The two lowest ³S levels of Be²⁺, with all forces screened at κ = 0.2

Two electrons move in continuous space around a fixed nucleus of charge 4. In atomic units,
H = p₁²/2 + p₂²/2 − 4exp(−0.2r₁)/r₁ − 4exp(−0.2r₂)/r₂ + exp(−0.2r₁₂)/r₁₂.
The ³S sector has L = 0, even parity and antisymmetry in the positions of 1 and 2. Its continuum starts at E∞, the screened 1s energy of Be³⁺. Enclose its lowest levels E₁ ≤ E₂, relative to the binding energies Bₖ = E∞ − Eₖ, taking the bound on E₃ from a homotopy.

Bounds and the final ranges are rounded outwards (lower ends down, upper ends up), but Ritz values along the path to the nearest. Gaps, shortfalls and margins come from the printed numbers, unless stated otherwise.

The start. Dropping exp(−0.2r₁₂)/r₁₂ leaves H(0), two electrons in −4exp(−0.2r)/r. Counting nodes in interval arithmetic gives −7.229062857 ≤ E∞ ≤ −7.229062856. Every other orbital lies above −1.4, and twice that exceeds E∞, so below E∞ one electron stays in 1s. Screening raises a level by between 0 and 0.8:
orbital | Coulomb | screened ≥ | Coulomb + 0.8
2s | −2.0000 | −1.3084 | −1.2000
3s | −0.8889 | −0.3097 | −0.0889
4s | −0.5000 | −0.0495 | 0.3000
There is no 5s level below −0.005.
Adding E∞, the lowest ³S levels of H(0) are at least −8.5375 (1s2s), −7.5388 (1s3s), −7.2786 (1s4s) and −7.2341 (all the rest).

The homotopy. H(t) = H(0) + t exp(−0.2r₁₂)/r₁₂ increases with t, so a lower bound on a level holds for all later t. Each step picks a t at which level j is still under the known bound ρ on level j + 1, and bounds level j by Temple's inequality, Eⱼ ≥ ⟨H⟩ − σ²/(ρ − ⟨H⟩), for a function of 75 terms with variance σ². It starts from H(0)'s level 4, and rounds each bound down:
t | known | ⟨H(t)⟩ | σ² | new
1 | E₄ ≥ −7.2341 | −7.23799 | 4.60e-6 | E₃ ≥ −7.2392
So the index falls from 4 to 3, and that level's Ritz value at t = 1 is −7.2380.

The lowest Ritz values along the path, in the homotopy's space of 75 terms:
t | E₁ | E₂ | E₃
0 | −8.5374 | −7.5387 | −7.2785
0.25 | −8.3987 | −7.4910 | −7.2652
0.5 | −8.2660 | −7.4472 | −7.2540
0.75 | −8.1393 | −7.4071 | −7.2450
1 | −8.0188 | −7.3710 | −7.2380

Temple and Lehmann. Take the bound on E₃ as ρ = −7.2392. No level lies between E₂ and ρ, so (H − E₂)(H + 7.2392) ≥ 0. Any ψ with ⟨H⟩ < −7.2392 and variance σ² then gives E₂ ≥ ⟨H⟩ − σ²/(−7.2392 − ⟨H⟩). Temple's bound uses the second Rayleigh–Ritz function, and Lehmann's the function that maximizes the right-hand side, among
ψ = P(Ω) exp(−4r₁ − r₂) + P(Ω − 2) exp(−6r₁ − 6r₂) − (1 ↔ 2),
where each P(n) is any polynomial of degree n in r₁, r₂, r₁₂ (absent for n < 0). The table gives the Ritz upper bound, that function's variance, the two lower bounds, and the gap from Lehmann to Ritz.
Ω | terms | Ritz | σ² | Temple | Lehmann | gap/B₂ | seconds
1 | 4 | −6.88 | 9.67 | – | – | – | 0.05
2 | 10 | −7.368 | 0.00266 | −7.389 | −7.384 | 0.11 | 0.07
3 | 21 | −7.3699 | 0.0144 | −7.49 | −7.3767 | 0.048 | 0.2
4 | 38 | −7.37093 | 3.47e-4 | −7.3736 | −7.37125 | 0.0023 | 0.4
5 | 63 | −7.370958 | 1.39e-4 | −7.3721 | −7.371033 | 5.3e-4 | 1
6 | 97 | −7.370963 | 1.13e-5 | −7.371049 | −7.370978 | 1.1e-4 | 2
7 | 142 | −7.3709633 | 1.62e-6 | −7.370976 | −7.3709652 | 1.3e-5 | 5
8 | 199 | −7.37096337 | 1.43e-7 | −7.3709645 | −7.37096361 | 1.7e-6 | 9
Up to Ω = 1 the Ritz value exceeds −7.2392, so no lower bound is given. Interval arithmetic certifies −7.37096361 ≤ E₂ ≤ −7.37096337, and the upper bound gives the scale B₂ ≈ 0.1419.

A certificate of 9 terms:
ψ = (1 − 2.96r₂ − 0.0812r₁₂ + 1.49r₂² + 0.0163r₁₂² − 0.206r₂³ − 0.0125r₁²r₂ + 0.0263r₂⁴ + 0.00642r₁²r₂²) exp(−4r₁ − r₂) − (1 ↔ 2)
has ⟨H⟩ ≈ −7.37040 and σ² ≈ 0.00111. Subtracting 0.00111/0.1312 gives E₂ ≥ −7.3789, which is 0.056 B₂ short of the upper bound. Refitting without each term in turn, with unrounded coefficients, multiplies the shortfall by 12, 14, 3.2, 7.5, 2.1, 2.0, 1.0, 2.0, 1.1.

What mattered for E₂. With the space at Ω = 6 restricted in one way at a time, the unrounded bounds lie this far from the unrounded Ritz value at Ω = 8, in units of B₂:
restriction | terms | Ritz above | Lehmann below
full space | 97 | 1.9e-6 | 9.9e-5
without exp(−6r₁ − 6r₂) | 84 | 5.7e-6 | 6.8e-4
no r₁₂ in P | 34 | 0.0017 | 0.13
even powers of r₁₂ in P | 58 | 1.7e-4 | 0.047
P linear in r₁₂ | 59 | 2.4e-5 | 0.0066
P quadratic in r₁₂ | 76 | 2.6e-6 | 4.5e-4

Level 1. The lower bound on E₂, rounded down, now serves as ρ = −7.371, with
ψ = P(Ω) exp(−4r₁ − 2r₂) + P(Ω − 2) exp(−6r₁ − 6r₂) − (1 ↔ 2).
Ω | terms | Ritz | σ² | Temple | Lehmann | gap/B₁ | seconds
0 | 1 | −6.91 | 25.0 | – | – | – | 0.03
1 | 4 | −7.98 | 0.480 | −8.77 | −8.13 | 0.19 | 0.05
2 | 10 | −8.0167 | 0.0387 | −8.077 | −8.0226 | 0.0075 | 0.07
3 | 21 | −8.01872 | 0.00346 | −8.0241 | −8.01897 | 3.2e-4 | 0.3
4 | 38 | −8.018811 | 9.46e-5 | −8.01896 | −8.018830 | 2.4e-5 | 0.5
6 | 97 | −8.01881390 | 8.96e-7 | −8.0188153 | −8.01881455 | 8.2e-7 | 2
Up to Ω = 0 the Ritz value exceeds −7.371, so no lower bound is given. At Ω = 2, by the unrounded values, Lehmann gives up about 0.0038 in ⟨H⟩ to cut σ² from 0.0387 to 0.00615. So −8.01881455 ≤ E₁ ≤ −8.01881390, and the upper bound gives the scale B₁ ≈ 0.7898.

A certificate of 8 terms:
ψ = (1 + 2r₁ + 0.27r₁₂ + 3.2r₂² − 1.8r₁r₂ + 0.24r₁r₁₂ + 0.32r₁r₂r₁₂ + 0.071r₂⁴) exp(−4r₁ − 2r₂) − (1 ↔ 2)
has ⟨H⟩ ≈ −8.01825 and σ² ≈ 0.00202. Subtracting 0.00202/0.64725 gives E₁ ≥ −8.0214, which is 0.0033 B₁ short of the upper bound. Refitted without each term in turn, the shortfall grows by factors of 12, 9.8, 5.9, 57, 9.6, 1.2, 3.0, 1.4.

Uncertified moments of three trial functions for E₁, where a cusp is the mean logarithmic slope of ψ at contact:
function | Ritz, Ω = 2 | Lehmann, Ω = 2 | Ritz, Ω = 6
⟨r₁⟩ = ⟨r₂⟩ | 1.071 | 1.035 | 1.091
⟨r₁₂⟩ | 1.825 | 1.755 | 1.862
⟨1/r₁₂⟩ | 0.6435 | 0.6677 | 0.6367
cusp in r₁ (Kato's value: −4) | −3.984 | −3.997 | −4.000

What the starting level buys:
start at t = 0 | steps in t | E₃ ≥ | margin over E₂'s upper bound, in B₂
E₃ ≥ −7.2786 | none | −7.2786 | 0.65
E₄ ≥ −7.2341 | 1 | −7.2392 | 0.93

What follows. One unit of energy is about 27.211 eV, and the approximate values come from the lower ends. The last 2 columns show how far each lower bound falls short of the best upper one, divided by that level's scale.
k | Bₖ | ≈ Bₖ in eV | H(0) | Lehmann
1 | 0.78975104 to 0.78975170 | 21.5 | 0.66 | 8.2e-7
2 | 0.14190051 to 0.14190076 | 3.86 | 1.2 | 1.7e-6
The third ³S level is bound by at most 0.011.